A local energy with a node for a sech-type well on the line

(a) A particle on the line has H = −d²/dx² + V with V = −16 sech⁴x − 4 sech⁶x (ħ²/2m = 1). E₀ < E₁ < … are its levels among even states. Bound the excited level E₁.
(b) As in (a), with V = −16 sech⁴x − 8 sech⁶x.
(c) As in (a), with V = −16 sech⁴x − 20 sech⁶x.

Bounds are rounded outwards (lower ones down, upper ones up). Gaps and percentages come from the rounded numbers as printed.

(a) Put y = sech²x ∈ (0, 1], so that y′ = −2y tanh x, tanh²x = 1 − y and V = −16y² − 4y³.

Let ξ = P exp(−∫W dx) have one node in x > 0. States that vanish at ξ's node form a subspace of codimension one, on which Barta's argument works on each side, so E₁ ≥ inf U with U = Hξ/ξ = V + W′ − W² + (2WP′ − P″)/P. W is chosen to cancel the pole, and primes mean d/dx.

Take P = y − 9/10 and W = (35y/9) tanh x. Then
  2WP′ − P″ = −4y − 86y²/9 + 140y³/9 = (40y/9 + 140y²/9)(y − 9/10)
  V + W′ − W² = −70y/9 − 1576y²/81 + 901y³/81
  U = −10y/3 − 316y²/81 + 901y³/81
  U + 11/8 = 11/8 − 10y/3 − 316y²/81 + 901y³/81 = (y − 1/2)²(29/9 + 901y/81) + 4(y − 3/8)² + 1/144 + 35y/324 ≥ 0
so E₁ ≥ −11/8 > −1.38.

Upper bound. The eigenvalues of H on any two-dimensional subspace, its Ritz values, lie above E₀ and E₁ in turn. Take φ = sech x and the orthogonal χ = (y − 2/3)φ. Matrix elements are taken as (g, Hh) = ∫(g′h′ + Vgh). Averaging over the normalized φ², ⟨yⁿ⁺¹⟩/⟨yⁿ⟩ = 2(n + 1)/(2n + 3), so ⟨y⟩ = 2/3, ⟨y²⟩ = 8/15, ⟨y³⟩ = 16/35, ⟨y⁴⟩ = 128/315 and ⟨y⁵⟩ = 256/693. Then
  (φ, Hφ) = ⟨1 − y − 16y² − 4y³⟩ = 1 − 2/3 − 128/15 − 64/35 = −351/35
  (φ, Hχ) = ⟨−2/3 + 11y/3 + 23y²/3 − 40y³/3 − 4y⁴⟩ = −2/3 + 22/9 + 184/45 − 128/21 − 512/315 = −584/315
  (χ, Hχ) = ⟨4/9 − 40y/9 + 53y²/9 + 95y³/9 − 32y⁴/3 − 4y⁵⟩ = 4/9 − 80/27 + 424/135 + 304/63 − 4096/945 − 1024/693 = −3788/10395
  ‖χ‖² = ⟨4/9 − 4y/3 + y²⟩ = 4/9 − 8/9 + 8/15 = 4/45
The Ritz values solve (E + 351/35)(E + 947/231) = 85264/2205, so E₀ ≤ −8159/1155 − √((3424/1155)² + 85264/2205) < −13.95 and E₁ ≤ −8159/1155 + √((3424/1155)² + 85264/2205) < −0.17.

So −1.38 ≤ E₁ ≤ −0.17, a gap of 8.6% of the spacing E₁ − E₀ (14.0). Numerically (uncertified) E₁ ≈ −0.340. On the same scale the lower bound misses it by 7.4%, and the upper by 1.2%.

(b) Put y = sech²x ∈ (0, 1], so that y′ = −2y tanh x, tanh²x = 1 − y and V = −16y² − 8y³.

Take P = y − 9/10 and W = (35y/9) tanh x. Then
  2WP′ − P″ = −4y − 86y²/9 + 140y³/9 = (40y/9 + 140y²/9)(y − 9/10)
  V + W′ − W² = −70y/9 − 1576y²/81 + 577y³/81
  U = −10y/3 − 316y²/81 + 577y³/81
  U + 2 = 2 − 10y/3 − 316y²/81 + 577y³/81 = (y − 2/3)²(1991/486 + 577y/81) + (3/2)(y − 28/81)² ≥ 0
so E₁ ≥ −2.

Upper bound. Take φ = sech²x and the orthogonal χ = (y − 4/5)φ. Averaging over the normalized φ², ⟨yⁿ⁺¹⟩/⟨yⁿ⟩ = 2(n + 2)/(2n + 5), so ⟨y⟩ = 4/5, ⟨y²⟩ = 24/35, ⟨y³⟩ = 64/105, ⟨y⁴⟩ = 128/231 and ⟨y⁵⟩ = 512/1001. Then
  (φ, Hφ) = ⟨4 − 4y − 16y² − 8y³⟩ = 4 − 16/5 − 384/35 − 512/105 = −316/21
  (φ, Hχ) = ⟨−16/5 + 56y/5 + 24y²/5 − 48y³/5 − 8y⁴⟩ = −16/5 + 224/25 + 576/175 − 1024/175 − 1024/231 = −1424/1155
  (χ, Hχ) = ⟨64/25 − 384y/25 + 464y²/25 + 112y³/25 − 16y⁴/5 − 8y⁵⟩ = 64/25 − 1536/125 + 11136/875 + 1024/375 − 2048/1155 − 4096/1001 = −3392/25025
  ‖χ‖² = ⟨16/25 − 8y/5 + y²⟩ = 16/25 − 32/25 + 24/35 = 8/175
The Ritz values solve (E + 316/21)(E + 424/143) = 253472/7623, so E₀ ≤ −27046/3003 − √((18142/3003)² + 253472/7623) < −17.35 and E₁ ≤ −27046/3003 + √((18142/3003)² + 253472/7623) < −0.65.

So −2.00 ≤ E₁ ≤ −0.65, a gap of 8.1% of the spacing E₁ − E₀ (16.7). Numerically (uncertified) E₁ ≈ −0.840. On the same scale the lower bound misses it by 6.9%, and the upper by 1.1%.

(c) Put y = sech²x ∈ (0, 1], so that y′ = −2y tanh x, tanh²x = 1 − y and V = −16y² − 20y³.

Take P = y − 14/15 and W = (45y/7) tanh x. Then
  2WP′ − P″ = −4y − 138y²/7 + 180y³/7 = (30y/7 + 180y²/7)(y − 14/15)
  V + W′ − W² = −90y/7 − 1864y²/49 + 1045y³/49
  U = −60y/7 − 604y²/49 + 1045y³/49
  U + 249/50 = 249/50 − 60y/7 − 604y²/49 + 1045y³/49 = (y − 3/5)²(4313/490 + 1045y/49) + (2187/490)(y − 86/135)² ≥ 0
so E₁ ≥ −249/50 = −4.98.

Upper bound. Take φ = sech⁴x and the orthogonal χ = (y − 8/9)φ. Averaging over the normalized φ², ⟨yⁿ⁺¹⟩/⟨yⁿ⟩ = 2(n + 4)/(2n + 9), so ⟨y⟩ = 8/9, ⟨y²⟩ = 80/99, ⟨y³⟩ = 320/429, ⟨y⁴⟩ = 896/1287 and ⟨y⁵⟩ = 14336/21879. Then
  (φ, Hφ) = ⟨16 − 16y − 16y² − 20y³⟩ = 16 − 128/9 − 1280/99 − 6400/429 = −3728/143
  (φ, Hχ) = ⟨−128/9 + 344y/9 − 88y²/9 + 16y³/9 − 20y⁴⟩ = −128/9 + 2752/81 − 640/81 + 5120/3861 − 17920/1287 = −320/429
  (χ, Hχ) = ⟨1024/81 − 4480y/81 + 5348y²/81 − 1892y³/81 + 176y⁴/9 − 20y⁵⟩ = 1024/81 − 35840/729 + 427840/8019 − 55040/3159 + 14336/1053 − 286720/21879 = −16064/196911
  ‖χ‖² = ⟨64/81 − 16y/9 + y²⟩ = 64/81 − 128/81 + 80/99 = 16/891
The Ritz values solve (E + 3728/143)(E + 1004/221) = 57600/1859, so E₀ ≤ −37210/2431 − √((26166/2431)² + 57600/1859) < −27.42 and E₁ ≤ −37210/2431 + √((26166/2431)² + 57600/1859) < −3.18.

So −4.98 ≤ E₁ ≤ −3.18, a gap of 7.5% of the spacing E₁ − E₀ (24.1). Numerically (uncertified) E₁ ≈ −3.425. On the same scale the lower bound misses it by 6.5%, and the upper by 1.0%.